Inner projections for two particles on a sphere, with Rydberg-dressed repulsion

Two spin-½ fermions on the surface of a sphere in ℝ³ have H = −½(∇₁² + ∇₂²) + V, with V = 5/(1 + r⁶) along the chord r, for unit radius. E is the second level of symmetry ¹P°, whose states are functions of r times z₁ + z₂.

Bounds are rounded outwards (lower ones down, upper ones up). Gaps come from the printed numbers.

Write the state as f(r) times the free state with orbital momenta 0 and 1. On f, H = 1 + K + V, and means ⟨…⟩ have the weight r(4 − r²) on [0, 2]. Here Krᵏ = ¼k(k + 4) rᵏ − k² rᵏ⁻², so Kr² = −4 + 3r² and Kr³ = −9r + (21/4)r³. Its levels are 0, 3, 8, 15, … ⟨Krᵏ⟩ = 0 and ⟨r⟩ = 16/15 give ⟨r²⟩ = 4/3, ⟨r³⟩ = 64/35, ⟨r⁴⟩ = 8/3, ⟨r⁵⟩ = 256/63, ⟨r⁶⟩ = 32/5, ⟨r⁷⟩ = 1024/99, ⟨r⁸⟩ = 256/15, ⟨r⁹⟩ = 4096/143, ⟨r¹⁰⟩ = 1024/21, ⟨r¹¹⟩ = 16384/195 and ⟨r¹²⟩ = 1024/7.

Schwarz's inequality gives V ≥ |g⟩⟨g|/⟨g²/V⟩ for any g. Choosing g = (K − ε)f makes this weaker repulsion solvable: it lifts as many of K's levels above ε as the quadratic form G = ⟨fg⟩ + ⟨g²/V⟩ has negative directions. Try f = 1 − (3/4)r², with Kf = 3 − (9/4)r² and 1/V = (1 + r⁶)/5:
⟨f²⟩ = ⟨1 − (3/2)r² + (9/16)r⁴⟩ = 1 − 2 + 3/2 = 1/2
⟨(1 + r⁶)f²⟩ = ⟨1 − (3/2)r² + (9/16)r⁴ + r⁶ − (3/2)r⁸ + (9/16)r¹⁰⟩ = 611/70.
So G = (611/350)(ε − 3)² − (1/2)(ε − 3), negative from 3.000 to 3.286. Hence E − 1 ≥ 3.286.

At ε = 5.2, one of two levels must be lifted:
f = 1 + 1.209r² − 1.197r³
g = −10.036 + 10.773r − 2.6598r² − 0.05985r³
⟨fg⟩ ≈ −2.45642
⟨g²/V⟩ ≈ 2.45612.
G ≈ −0.00030 < 0, so E − 1 ≥ 5.2. Bazley's projection on 2, 3, 4, 8 and 16 of K's eigenfunctions gives 4.176, 5.271, 5.321, 5.36459 and 5.36546277.

Building f from the first n of 1, r², r³, …, with Rayleigh–Ritz in the same, encloses E − 1. Gaps are relative to V's shift of this level, about 2.37.
n | lower | upper | gap | time
3 | 5.20 | 5.40 | 8.4% | 10 ms
4 | 5.283 | 5.370 | 3.7% | 10 ms
6 | 5.354 | 5.366 | 0.51% | 20 ms
8 | 5.3640 | 5.3655 | 0.063% | 40 ms
12 | 5.365440 | 5.365464 | 0.0010% | 70 ms
16 | 5.36546263 | 5.36546294 | 1.3×10⁻⁵% | 0.14 s
24 | 5.36546293446 | 5.36546293460 | 5.9×10⁻⁹% | 0.30 s
So 6.36546293446 ≤ E ≤ 6.36546293460.